Slowest relaxation of a stirred mixture of 3 species

N particles react by
2A ⇌ A + B, k = 6 forward, 2 back
A + C ⇌ B + C, k = 3 forward, 1 back
at rates k·nn′/N, or k·n(n − 1)/N for like reactants. Bound the master equation's least nonzero decay rate Δ, over all compositions, as N → ∞.

All bounds are rounded outwards (lower ones down, upper ones up). The percentage width comes from the printed bounds.

Write dp/dt = −Hp/N. Detailed balance holds at A:B:C = 1:3:1, so H is similar to a sum of positive terms hᵢⱼ, one for each pair of particles. It conserves n(C). Two particles: H = [[12,−2], [−12,2]] on AA,AB; H = [[3,−1], [−3,1]] on AC,BC; and H = 0 on any other pair. So a pair term has norm 14.

Upper bounds. The fractions obey a′ = −6a² + 2ab − 3ac + bc, b′ = 6a² − 2ab + 3ac − bc, c′ = 0. Near an equilibrium, linear observables are eigenfunctions up to an error of order 1/√N, so each nonzero eigenvalue x of the linearized dynamics is at least Δ. Among the species present, its matrix is minus the Jacobian. For absent species it is instead minus the rate matrix of one such particle in that background, which counts as lost when a reaction leaves two of them. A search for equilibria with low x gave these examples. By composition A:B:C,
0:1:0 has [[2,0,0], [0,0,0], [0,0,1]], x(x − 1)(x − 2) = 0, so Δ ≤ 1.
0:0:1 has [[3,−1,0], [−3,1,0], [0,0,0]], x²(x − 4) = 0, so Δ ≤ 4.
1:3:0 has [[3,−1,0], [−3,1,0], [0,0,0]]/2, x²(x − 2) = 0, so Δ ≤ 2.
6:18:1 has [[39,−13,0], [−39,13,0], [0,0,0]]/25, x²(25x − 52) = 0, so Δ ≤ 52/25.
1:3:1 has [[9,−3,0], [−9,3,0], [0,0,0]]/5, x²(5x − 12) = 0, so Δ ≤ 12/5.
1:3:2 has [[6,−2,0], [−6,2,0], [0,0,0]]/3, x²(3x − 8) = 0, so Δ ≤ 8/3.

Lower bounds. H² sums products of pair terms that coincide (≥ 0), share one particle (T) or are disjoint (R ≥ 0). If T + tR ≥ κH for n particles and some fixed t, averaging over the n-subsets of N particles gives T + tR(n − 3)/(N − 3) ≥ κH(N − 2)/(n − 2). For large N the left side is at most H², so Δ ≥ κ/(n − 2). For n = 3, κ is the least generalized eigenvalue away from the zero mode. On the classes of connected states on which H acts:
AAA,AAB,ABB: H = [[36,−4,0], [−36,16,−4], [0,−12,4]], T = [[936,−152,16], [−1368,224,−24], [432,−72,8]], κ² − 28κ + 4 = 0, κ = 14 − 8√3
AAC,ABC,BBC: H = [[18,−3,0], [−18,6,−2], [0,−3,2]], T = [[186,−40,6], [−240,52,−8], [54,−12,2]], 3κ² − 34κ + 4 = 0, κ = (17 − √277)/3
ACC,BCC: H = [[6,−2], [−6,2]], T = [[24,−8], [−24,8]], κ = 4
So Δ ≥ 0.118.
For n = 4, t = 1, κ is the least generalized eigenvalue away from the zero mode. On the classes of connected states on which H acts:
AAAA,AAAB,AABB,ABBB: H = [[72,−6,0,0], [−72,42,−8,0], [0,−36,20,−6], [0,0,−12,6]], T + R = [[4608,−600,48,0], [−7200,1896,−384,48], [2592,−1728,480,−72], [0,432,−144,24]], (κ − 28)(κ² − 70κ + 24) = 0, κ = 35 − √1201
AAAC,AABC,ABBC,BBBC: H = [[45,−5,0,0], [−45,23,−6,0], [0,−18,9,−3], [0,0,−3,3]], T + R = [[1710,−280,30,0], [−2520,610,−128,18], [810,−384,122,−24], [0,54,−24,6]], 3κ³ − 160κ² + 1504κ − 448 = 0, κ = 0.3079
AACC,ABCC,BBCC: H = [[24,−4,0], [−24,10,−4], [0,−6,4]], T + R = [[456,−100,16], [−600,160,−40], [144,−60,24]], κ² − 25κ + 90 = 0, κ = (25 − √265)/2
ACCC,BCCC: H = [[9,−3], [−9,3]], T + R = [[72,−24], [−72,24]], κ = 8
So Δ ≥ 0.153.

Lower bounds on Δ as n grows. Knabe's version uses only the n-particle gap ε and the pair term's norm, and the other columns are κ/(n − 2):
n | largest matrix | gap ε of H ≥ | Knabe (ε − 14)/(n − 2) | t = 0 | t = 1 | t = 100 | seconds
3 | 3 | 4.455 | none | 0.118 | 0.118 | 0.118 | 0.03
4 | 4 | 4.944 | none | 0.124 | 0.153 | 0.280 | 0.04
5 | 5 | 5.466 | none | 0.129 | 0.187 | 0.414 | 0.04
7 | 7 | 6.609 | none | 0.138 | 0.252 | 0.670 | 0.05
10 | 10 | 8.569 | none | 0.143 | 0.343 | 0.859 | 0.07
15 | 15 | 12.44 | none | 0.143 | 0.481 | 0.967 | 0.1
25 | 25 | 21.83 | 0.340 | 0.143 | 0.698 | 0.9956 | 0.2

So 0.9956 ≤ Δ ≤ 1, a width of 0.44% of the upper bound. A worst state (uncertified) at n = 25, t = 100 has mean composition ≈0:96:4%, against 0:100:0% for the best equilibrium above.